A parabolic quantum dot with Dresselhaus coupling in a magnetic field

An electron in the continuum plane has H = ½π² + ½r² + 0.75(σ_xπ_x − σ_yπ_y) + σ_z, with π = p + 0.75(−y, x) for a field B = 1.5, Pauli matrices σ and ħ = m = e = 1. Enclose E, the second level with J = L_z − σ_z/2 = −1/2.

Bounds, including intermediate ones, are rounded outwards (lower ones down, upper ones up). Relative gaps and percentages come from the printed numbers.

The Fock–Darwin frequencies are Ω = √(1 + 0.5625) = 1.25 and Ω ± B/2 = 2 and 0.5. With n₊ and n₋ circular quanta, L_z = n₊ − n₋ and the energy is 1.25 + 2n₊ + ½n₋ + σ_z. The coupling raises n₊ while turning ↓ to ↑, with the squared element (0.75·2)²(n₊ + 1)/1.25 = 1.8(n₊ + 1), and raises n₋ while turning ↑ to ↓, with 0.1125(n₋ + 1). The sector is a chain with energies aᵢ and bonds bᵢ from i to i + 1:
i | n₊, n₋, spin | aᵢ | bᵢ²
0 | 0, 0, ↑ | 2.25 | 0.1125
1 | 0, 1, ↓ | 0.75 | 1.8
2 | 1, 1, ↑ | 4.75 | 0.225
3 | 1, 2, ↓ | 3.25 | 3.6
4 | 2, 2, ↑ | 7.25 | 0.3375
5 | 2, 3, ↓ | 5.75 | 5.4
6 | 3, 3, ↑ | 9.75 | 0.45
7 | 3, 4, ↓ | 8.25 | 7.2
8 | 4, 4, ↑ | 12.25 | 0.5625
9 | 4, 5, ↓ | 10.75 | 9

Cutting the chain gives upper bounds. For lower bounds, Cauchy–Schwarz trades each bond b of the tail for shifts −w and −b²/w of its two sites. If the tail then stays above ε, there are at most as many levels below ε as negative pivots dᵢ = aᵢ − ε − bᵢ²/dᵢ₊₁.

Keep 4 sites, with w alternating between 0.75 and 0.13 from b₃ on. Site 4 becomes 7.25 − 0.13 − 3.6/0.75 ≥ 2.3200, and site 5 becomes 5.75 − 0.75 − 0.3375/0.13 ≥ 2.4038. Every two sites these rise by 0.10 and 1.6. At ε = 2.2896:
  d₃ = 0.9604 − 0.75 ≈ 0.2104
  d₂ = 2.4604 − 0.225/0.2104 ≈ 1.391
  d₁ = −1.5396 − 1.8/1.391 ≈ −2.8336
  d₀ = −0.0396 + 0.1125/2.8336 ≈ 0.00010
With one negative pivot, E ≥ 2.2896. The plain cut at ε = 2.2977 has
  d₃ = 0.9523
  d₂ = 2.4523 − 0.225/0.9523 ≈ 2.21603
  d₁ = −1.5477 − 1.8/2.21603 ≈ −2.35996
  d₀ = −0.0477 + 0.1125/2.35996 ≈ −0.000030
With two negative pivots, E ≤ 2.2977.

Keep 8 sites, with w alternating between 0.73 and 0.073 from b₇ on. Site 8 becomes 12.25 − 0.073 − 7.2/0.73 ≥ 2.31398630, and site 9 becomes 10.75 − 0.73 − 0.5625/0.073 ≥ 2.31452054. Every two sites these rise by 0.034 and 0.96. At ε = 2.29002305:
  d₇ = 5.95997695 − 0.73 ≈ 5.22997695
  d₆ = 7.45997695 − 0.45/5.22997695 ≈ 7.37393450578
  d₅ = 3.45997695 − 5.4/7.37393450578 ≈ 2.72766776068
  d₄ = 4.95997695 − 0.3375/2.72766776068 ≈ 4.836244872045
  d₃ = 0.95997695 − 3.6/4.836244872045 ≈ 0.215597768373
  d₂ = 2.45997695 − 0.225/0.215597768373 ≈ 1.41636688994
  d₁ = −1.54002305 − 1.8/1.41636688994 ≈ −2.8108802077
  d₀ = −0.04002305 + 0.1125/2.8108802077 ≈ 0.00000000032
With one negative pivot, E ≥ 2.29002305. The plain cut at ε = 2.29002347 has
  d₇ = 5.95997653
  d₆ = 7.45997653 − 0.45/5.9599765 ≈ 7.38447288
  d₅ = 3.45997653 − 5.4/7.38447288 ≈ 2.728712418
  d₄ = 4.95997653 − 0.3375/2.728712418 ≈ 4.8362918215
  d₃ = 0.95997653 − 3.6/4.8362918215 ≈ 0.2156045746
  d₂ = 2.45997653 − 0.225/0.2156045746 ≈ 1.416399415
  d₁ = −1.54002347 − 1.8/1.416399415 ≈ −2.81085144
  d₀ = −0.04002347 + 0.1125/2.81085144 ≈ −0.000000010
With two negative pivots, E ≤ 2.29002347.

In exact arithmetic, with gaps relative to the oscillator energy 1.25:
sites | first w | lower | upper | relative gap | seconds
2 | 0.88 | 2.03 | 2.33 | 0.24 | 0.04
3 | 0.97 | 2.14 | 2.30 | 0.13 | 0.04
4 | 0.75 | 2.2896 | 2.2977 | 0.0065 | 0.04
5 | 0.13 | 2.2899 | 2.2910 | 8.8e-4 | 0.04
6 | 0.74 | 2.29002 | 2.29025 | 1.8e-4 | 0.05
8 | 0.73 | 2.29002305 | 2.29002347 | 3.4e-7 | 0.04
10 | 0.73 | 2.29002305143 | 2.29002305174 | 2.5e-10 | 0.05

The eigenstate's weights on sites 0 to 7 are about 0.91004, 0.01296, 0.01163, 0.05628, 0.00866, 3.9e-4, 3.9e-5 and 6.4e-7 (uncertified). They give ⟨σ_z⟩ ≈ 0.861. Second-order perturbation theory from site 0 gives 2.25 + 0.1125/1.5 ≈ 2.3250, which is above the best upper bound by 2.8% of 1.25.

The lowest level at six values of J:
J | without the coupling | lower | upper
3/2 | 2.25 | 1.48700 | 1.48701
1/2 | 0.25 | −0.16235 | −0.16234
−1/2 | 0.75 | 0.28155 | 0.28156
−3/2 | 1.25 | 0.72837 | 0.72838
−5/2 | 1.75 | 1.17769 | 1.17770
−7/2 | 2.25 | 1.62918 | 1.62919
Of these, J = 1/2 is the lowest.